The ground-state spin of spins 2 on a truncated tetrahedron

All 12 sites have spin s = 2. H = Σ J Sᵢ·Sⱼ over 18 bonds:
J = 1 on the path 1–2–…–12, 1–11, 1–12, 2–4, 3–9, 5–7, 6–12, 8–10
Without diagonalizing, which total spin from 0 to 24 has the least energy E(S)? M is the total Sᶻ.

Bounds are rounded outwards (lower ones down, upper ones up). Differences and the percentage come from the printed bounds.

Lieb–Mattis fails on the loop 1–11–12–1, with its 3 antiferromagnetic bonds. A best collinear state turns 2, 3, 5, 6, 8, 11 down and frustrates 1–12, 2–3, 5–6, 9–10, for an energy −72 + 2×16 = −40 and |M| = 0. A matrix-product state certifies E(0) ≤ −58.099. Any sector with a lower bound above that is out.

Split H − 3M into solvable pieces, whose minima add up to a lower bound. S(A) sums the spins on the sites A, and a ⊗ b → c gives the sizes of two spins and of their sum. M′ is a piece's own M:
  S₁·S₂ − M′ is least at 2 ⊗ 2 → 0: −6 − 1×0 = −6; likewise S₃·S₉, S₄·S₅, S₆·S₁₂, S₇·S₈ and S₁₀·S₁₁
  0.5 S(1,11,12)² − 2M′ is least at spin 1: 0.5×2 − 2×1 = −1; likewise S(2,3,4)², S(5,6,7)² and S(8,9,10)²
The pieces' fields total 2 + 1 = 3 on every site. Subtract the squares' s(s+1) terms, 36. The sum is −6×6 − 4×1 − 36 = −76, so at M = S, E(S) ≥ −76 + 3S. That reaches −58.099 at S ≈ 5.97, and excludes S ≥ 6.

A moment bound minimizes ⟨H⟩ requiring only ⟨O†O⟩ ≥ 0 for spin polynomials O of a given degree (at degree 3, scalars and vectors on connected sites), and that S² acts as S(S+1) in the moments used. Optimality adds two facts about a sector's lowest state: ⟨[H, Sᵢ·Sⱼ×Sₖ]⟩ = 0, and ⟨[O, [H, O]]⟩ ≥ 0 for O = Σ c Sᵢ·Sⱼ. Certified bounds on E(S) (costs are for S = 0), with a dash where one wasn't run:
S | multiplets | degree 1 (5 moments, <0.1 s) ≥ | degree 2 (117, 0.1 s) ≥ | + optimality (117, 0.3 s) ≥ | + degree 3 (417, 0.7 s) ≥ | trial ≤
0 | 383,251 | −72.001 | −60.026 | −59.665 | −58.893 | −58.099
1 | 1,106,886 | −71.584 | −59.587 | −59.246 | −58.532 | −57.454
2 | 1,709,566 | −70.751 | −58.706 | −58.367 | −57.697 | –
3 | 2,134,286 | −69.501 | −57.383 | – | – | –
4 | 2,353,626 | −67.834 | −55.616 | – | – | –
5 | 2,371,666 | −65.751 | −53.402 | – | – | –
The spins not listed are already excluded.

Degree 1 removes none; degree 2 removes S = 3, 4 and 5; optimality removes none; degree 3 removes S = 2. E(0) is enclosed to 0.794 (1.4% of 58.099). The bounds don't decide between S = 0 and 1. The trial energy for S = 1 is 0.645 above that for 0, and E(1) is enclosed to 1.078.

Uncertified, symmetrized ⟨Sᵢ·Sⱼ⟩ at S = 0 in the last relaxation (trial state in brackets), for one bond of each symmetry class: −4.96 (−4.89) on 1–2, −2.43 (−2.39) on 1–11.